The 4dπ level of NBe¹⁰⁺ at R = 0.8 bohr

An electron in ℝ³ has H = −½Δ − 7/r_A − 4/r_B in atomic units, with A and B fixed 0.8 apart. In ξ = (r_A+r_B)/0.8 and η = (r_B−r_A)/0.8, 4dπ has axial angular momentum m = 1, one node in ξ and one node in η. We enclose the 4dπ eigenvalue E.

Bounds are rounded outwards (lower ones down, upper ones up). Gaps and percentages come from the printed numbers, unless stated otherwise.

At R = 0 the level is the 4d state of charge 11, at −121/32. 3pπ and 4dπ never cross, so at large R they end at −49/18 (n = 3 on A) and −49/32 (n = 4 on A), 4dπ with parabolic numbers n₁ = 1, n₂ = 1.

With E = −(25/8)p², 2r_Ar_B(H−E) splits into
X = −∂(ξ²−1)∂ + 1/(ξ²−1) + p²(ξ²−1) − 8.8ξ on ξ > 1 and Y = −∂(1−η²)∂ + 1/(1−η²) + p²(1−η²) − 2.4η on |η| < 1.
Let α be X's second eigenvalue, and β Y's second. Both grow with p, and they cancel at the p of 4dπ. So any p and λ with α ≥ λ ≥ −β prove E ≥ −(25/8)p², and the reverse inequalities prove the reverse.

For a lower bound take p = 1.11 and λ = −6.7, and put ν = 8.8/2p = 440/111 and x = 2.22(ξ−1). Expand in Laguerre functions, f = √x e^(−x/2) Σ cₖLₖ⁽¹⁾(x), whose squared norms go as the binomials C(k+1,1). X is the diagonal 4.44(k+1) − ν(ν−1) − 8.8, plus D†D with D = x d/dx + x/2 − 329/111, minus 1.11/(x+4.44). D†D is a sum of squares that link neighbouring k. The last term is −1/4 plus more squares, since f²x/(x+4.44) is the minimum of (f−d)² + xd²/4.44 over a second series d with coefficients dₖ. Dropping the squares that reach k ≥ 3 can only lower X + 6.7. It leaves a diagonal tail ≥ 3.66 and this form, exact in the proof and rounded here:
−9.659c₀² − 10.44c₁² − 2.337c₂² + (2.464c₀ + 2c₁)² + 2(1.464c₁ + 3c₂)² + 0.25(c₀ − d₀)² + 0.5(c₁ − d₁)² + 0.75(c₂ − d₂)² + 0.1126(d₀ − d₁)² + 0.3378(d₁ − d₂)².
Gaussian elimination, here and below on the exact form, gives the pivots 0.363 (d₀), −3.51 (c₀), 0.917 (d₁), 4.86 (c₁), 0.953 (d₂), 0.419 (c₂). Each negative one counts an eigenvalue under λ, and with one negative pivot, α ≥ −6.7.

On series Σ (2l+1)uₗPₗ⁽¹⁾(η) of associated Legendre functions, Y − 6.7 has the form Σ C(l+1,2)[(2l+1)(l²+l−9.1)uₗ² + 2.4(l+2)(uₗ−uₗ₊₁)² + 1.2321(l+2)(l+3)(uₗ−uₗ₊₂)²/(2l+3)]. Dropping the squares that reach l ≥ 6 leaves a tail ≥ 32.9 and this symmetric 5×5 band matrix:
l | diagonal | to l+1 | to l+2 | pivot
1 | −11.14 | −7.2 | −2.957 | −11.1
2 | 0.06086 | −28.8 | −10.56 | 4.71
3 | 250.2 | −72 | −24.64 | 97.6
4 | 1208 | −144 | – | 1005
5 | 3617 | – | – | 3580
With one negative pivot, β ≥ 6.7 and E ≥ −(25/8)(1.11)² ≥ −3.851.

For an upper bound keep every square, but set the coefficients with k ≥ 3 or l ≥ 6 to zero, which can only raise α and β. At p = 1.1, λ = −6.8 and ν = 4, X + 6.8 gives
−9.85c₀² − 10.9c₁² − 3.15c₂² + (2.5c₀ + 2c₁)² + 2(1.5c₁ + 3c₂)² + 3(0.5c₂)² + 0.25(c₀ − d₀)² + 0.5(c₁ − d₁)² + 0.75(c₂ − d₂)² + 0.1136(d₀ − d₁)² + 0.3409(d₁ − d₂)² + 0.6818d₂²,
with pivots 0.364 (d₀), −3.52 (c₀), 0.921 (d₁), 4.79 (c₁), 1.64 (d₂), −0.614 (c₂), so α < −6.8. Y − 6.8 gives Σ C(l+1,2)[(2l+1)(l²+l−9.2)uₗ² + 2.4(l+2)(uₗ−uₗ₊₁)² + 1.21(l+2)(l+3)(uₗ−uₗ₊₂)²/(2l+3)]:
l | diagonal | to l+1 | to l+2 | pivot
1 | −11.50 | −7.2 | −2.904 | −11.5
2 | −1.629 | −28.8 | −10.37 | 2.88
3 | 245.5 | −72 | −24.2 | −6.46
4 | 1245 | −144 | – | 5634
5 | 3930 | – | – | 3978
With 2 negative pivots, β < 6.8 and E < −3.781.

Keeping N Laguerre and L Legendre terms, and tuning p, gives these bounds on E. The spreads are the distances between the two bounds on α, and on β, at the true p.
N | L | α spread | β spread | lower | upper | gap/(−E) | time
0 | 0 | – | – | −6.59 | none | – | 8 ms
3 | 3 | 0.05 | 0.7 | −4.04 | −3.79 | 6.6% | 10 ms
3 | 5 | 0.05 | 0.0007 | −3.815 | −3.799 | 0.42% | 30 ms
4 | 5 | 0.0006 | 0.0007 | −3.81017 | −3.80977 | 0.010% | 10 ms
5 | 7 | 3×10⁻⁵ | 8×10⁻⁸ | −3.809897 | −3.809886 | 0.00029% | 10 ms
6 | 7 | 3×10⁻⁶ | 8×10⁻⁸ | −3.80989305 | −3.80989208 | 2.5×10⁻⁵% | 10 ms
8 | 7 | 6×10⁻⁸ | 8×10⁻⁸ | −3.809892660 | −3.809892614 | 1.2×10⁻⁶% | 20 ms
The first row, with no squares, solves 8p + 4.4/p − 19.36/p² = 5.45. With long cuts but one whole group of squares omitted, the bound is −5.14 without D†D (35% too low), −4.68 without 2.4(1−η) (23% too low), −4.06 without p²(1−η²) (6.6% too low) and −3.839 without the differences of the dₖ (0.76% too low).

Uncertified, the eigenfunctions of X and Y for 4dπ have ⟨ξ⟩ = 2.777, ⟨ξ²⟩ = 10.63, ⟨η⟩ = −0.067 and ⟨η²⟩ = 0.407. So ⟨1/r_A⟩ = (5/2)(2.777 − 0.067)/(10.63 − 0.407) = 0.663, ⟨1/r_B⟩ = (5/2)(2.777 + 0.067)/(10.63 − 0.407) = 0.695. Their unrounded values give ⟨−½Δ⟩ = 3.61 and, by the virial theorem, dE/dR = 0.25.

Changing B's charge at R = 0.8, cuts that reach a gap of 0.01% before rounding give:
Z_B | p | N | L | E
0 | 0.70 | 5 | 6 | [−1.5313, −1.5312]
1 | 0.80 | 5 | 6 | [−2.0042, −2.0040]
2 | 0.90 | 4 | 6 | [−2.5423, −2.5420]
3 | 1.0 | 4 | 6 | [−3.1450, −3.1447]
4 | 1.1 | 4 | 6 | [−3.8100, −3.8097]
5 | 1.2 | 4 | 5 | [−4.5336, −4.5331]
6 | 1.3 | 4 | 5 | [−5.3093, −5.3087]